Weighted clusters for the spin-1/2 XXZ model on a planar tiling (3⁸; 3².4; 3².4.3².4.3².4.3².4), J = (1, 1, −0.2), Δ = 0.5

Spins 1/2 sit on an infinite planar tiling with the polygons (3⁸; 3².4; 3².4.3².4.3².4.3².4) around its vertices. Its 2D cell has six sites (A, B, C1 to C4), and B(1,0) is B shifted by (1,0) cells. Each cell's 16 bonds form three symmetry classes:
class 1, J₁ = 1: A–B, A–B(1,0), A–B(0,−1), A–B(1,−1) (making a connected net)
class 2, J₂ = 1: A–C1, A–C1(1,0), A–C2, A–C2(1,0), A–C3, A–C3(0,−1), A–C4, A–C4(0,−1) (making a connected net)
class 3, J₃ = −0.2: B–C1(0,1), B–C2, B–C3, B–C4(−1,0) (making four-arm stars)
H = Σ J (SˣᵢSˣⱼ + SʸᵢSʸⱼ + Δ SᶻᵢSᶻⱼ) counts each bond once, with Δ = 0.5 and ħ = 1. Bound the ground-state energy per site, e.

Bounds are rounded outwards (lower ones down, upper ones up). Gaps and percentages come from the printed numbers.

Let t₁, t₂, t₃ be the means of ⟨SˣSˣ + SʸSʸ⟩ over each class and z₁, z₂, z₃ those of ⟨SᶻSᶻ⟩ over each class. Then e = (2/3)t₁ + (4/3)t₂ − (2/15)t₃ + (1/3)z₁ + (2/3)z₂ − (1/15)z₃. One bond splits by its total Sᶻ, with levels −0.625, 0.375, 0.125 in classes 1 and 2; −0.075, 0.125, −0.025 in class 3. Term by term, e ≥ −2 × 0.625 − (2/3) × 0.075 = −1.3000.

Any state bounds e from above. These repeat a unit along the given cell vectors, perhaps with commuting or disjoint gates on top, so that interval arithmetic can evaluate them on the infinite lattice.
optimized unit | repeated by | e ≤
six unentangled spins | (1,0) (0,1) | −0.5333
six spins with 16 commuting gates exp(−iθSᶻSᶻ), one a bond, in local axes | (1,0) (0,1) | −0.5763
one 12-site cluster | (1,1) (1,−1) | −0.5595
one 12-site cluster joined by three 4-site gates | (1,0) (0,2) | −0.5730

For Anderson's cluster bound, spread one cell's total couplings, 4 for t₁, 8 for t₂, −0.8 for t₃, 2 for z₁, 4 for z₂ and −0.4 for z₃, over the matching terms in a cluster, to make an operator W. Averaged over its symmetry copies, ⟨W⟩ = 6e in the ground state, so e ≥ λ/6 for its lowest eigenvalue λ. The weights can be tuned, and other terms added with weights that cancel over equivalent places, since neither changes that average. These are six of 50 clusters tried with tuned weights, each the best trade-off of bound and simplicity in its size range, except IV, picked as a weaker contrast:
I, a triangle with two of its 15 neighbours: A, B, C3, C2, C4
II, A with six of its twelve neighbours: A, C1, C4, B(1,0), B(0,−1), C2(1,0), C3(0,−1)
III, A with eight of its twelve neighbours: A, C1, C4, B(1,0), B(0,−1), C2(1,0), C3(0,−1), C1(1,0), C4(0,−1)
IV, B with its eight neighbours: B, C2, C3, C1(0,1), C4(−1,0), A, A(−1,0), A(0,1), A(−1,1)
V, A with ten of its twelve neighbours: A, B, C2, C3, C1, C4, B(1,0), B(0,−1), C2(1,0), C3(0,−1), B(1,−1)
VI, a class-2 bond with eleven of its twelve neighbours and one further site: A, C1, B(0,−1), A(−1,0), C2, B, C3(0,−1), C3, C4, B(1,0), C2(1,0), C4(0,−1), B(1,−1), A(0,−1)

The table has certified lower bounds on e, with the number of free weights in brackets. The gap is from a row's best bound to the best trial state's energy, relative to that energy's magnitude, 0.5763.
cluster | sites | bonds by class | equal weights | tuned weights | added pair terms | added four-site terms | gap | seconds
I | 5 | 1+3+2 | −0.7205 | −0.7204 (6) | none free | −0.7204 (9) | 25% | 0.1
II | 7 | 2+4+4 | −0.6562 | none free | none free | none free | 14% | 0.2
III | 9 | 2+6+4 | −0.6294 | −0.6293 (6) | −0.6293 (14) | not run | 9.2% | 0.3
IV | 9 | 4+8+4 | −0.7097 | none free | none free | none free | 23% | 0.2
V | 11 | 4+6+6 | −0.6095 | −0.6095 (12) | −0.6093 (34) | not run | 5.7% | 0.9
VI | 14 | 8+11+7 | −0.6342 | −0.6006 (46) | not run | not run | 4.2% | 22
On VI, tuned weights close 58% of the gap from −0.6342. The 7 sites of II beat the 9 of IV by 0.0535.

Number the sites of V from 1 to 11. Equal weights put 1 for t₁ on 1–2, 1–7, 1–8, 1–11; 4/3 for t₂ on 1–3, 1–4, 1–5, 1–6, 1–9, 1–10; −2/15 for t₃ on 2–3, 2–4, 5–8, 6–7, 7–9, 8–10; 0.5 for z₁ on 1–2, 1–7, 1–8, 1–11; 2/3 for z₂ on 1–3, 1–4, 1–5, 1–6, 1–9, 1–10; −1/15 for z₃ on 2–3, 2–4, 5–8, 6–7, 7–9, 8–10. For total Sᶻ = 1/2, 3/2, 5/2, 7/2, 9/2, W's lowest levels are −3.6567, −3.5650, −3.3743, −3.0669, −2.6026, and no other sector goes below the least of them. Interval Cholesky factorization proves W ≥ −3.6568, so e ≥ −0.6095.

The best lower bound is the table's entry for VI with tuned weights, whose certificate isn't printed. So −0.6006 ≤ e ≤ −0.5763, which is 0.0430 to 0.0673 below the unentangled state's −0.5333. Quantum Monte Carlo on 864 sites at temperature 1/40 gives an uncertified −0.5798 ± 0.0002, 86% of the way from the lower bound to the upper.
uncertified mean | optimum of cluster VI | best trial state | difference × coefficient in e
t₁ | −0.2668 | −0.2533 | 0.0090
t₂ | −0.2724 | −0.2609 | 0.0153
t₃ | 0.2747 | 0.2473 | 0.0037
z₁ | −0.0205 | −0.0236 | −0.0010
z₂ | −0.0265 | −0.0283 | −0.0012
z₃ | −0.0250 | 0.0000 | −0.0017
The last column adds up to 0.0241, which differs from cluster VI's gap of 0.0243 owing to rounding.

Retuning cluster V, without added terms, at other values of Δ gives these bounds, beside some of its uncertified means:
Δ | e ≥ | z₁ | z₂ | z₃
−0.1 | −0.5809 | −0.02 | −0.03 | −0.04
0.1 | −0.5901 | −0.02 | −0.03 | −0.03
0.3 | −0.5997 | −0.02 | −0.03 | −0.03
0.7 | −0.6196 | −0.02 | −0.03 | −0.03
0.9 | −0.6300 | −0.02 | −0.03 | −0.02
1.3 | −0.7748 | −0.22 | −0.22 | 0.24
Used as a trial state at another Δ, the original ground state has energy e + ((2/3)z₁ + (4/3)z₂ − (2/15)z₃)(Δ − 0.5), which can't be below that row's bound. Since e ≤ −0.5763, Δ = 0.9 gives (2/3)z₁ + (4/3)z₂ − (2/15)z₃ ≥ (−0.6300 + 0.5763)/0.4 ≥ −0.135 and Δ = −0.1 gives (2/3)z₁ + (4/3)z₂ − (2/15)z₃ ≤ (−0.5809 + 0.5763)/(−0.6) ≤ 0.008.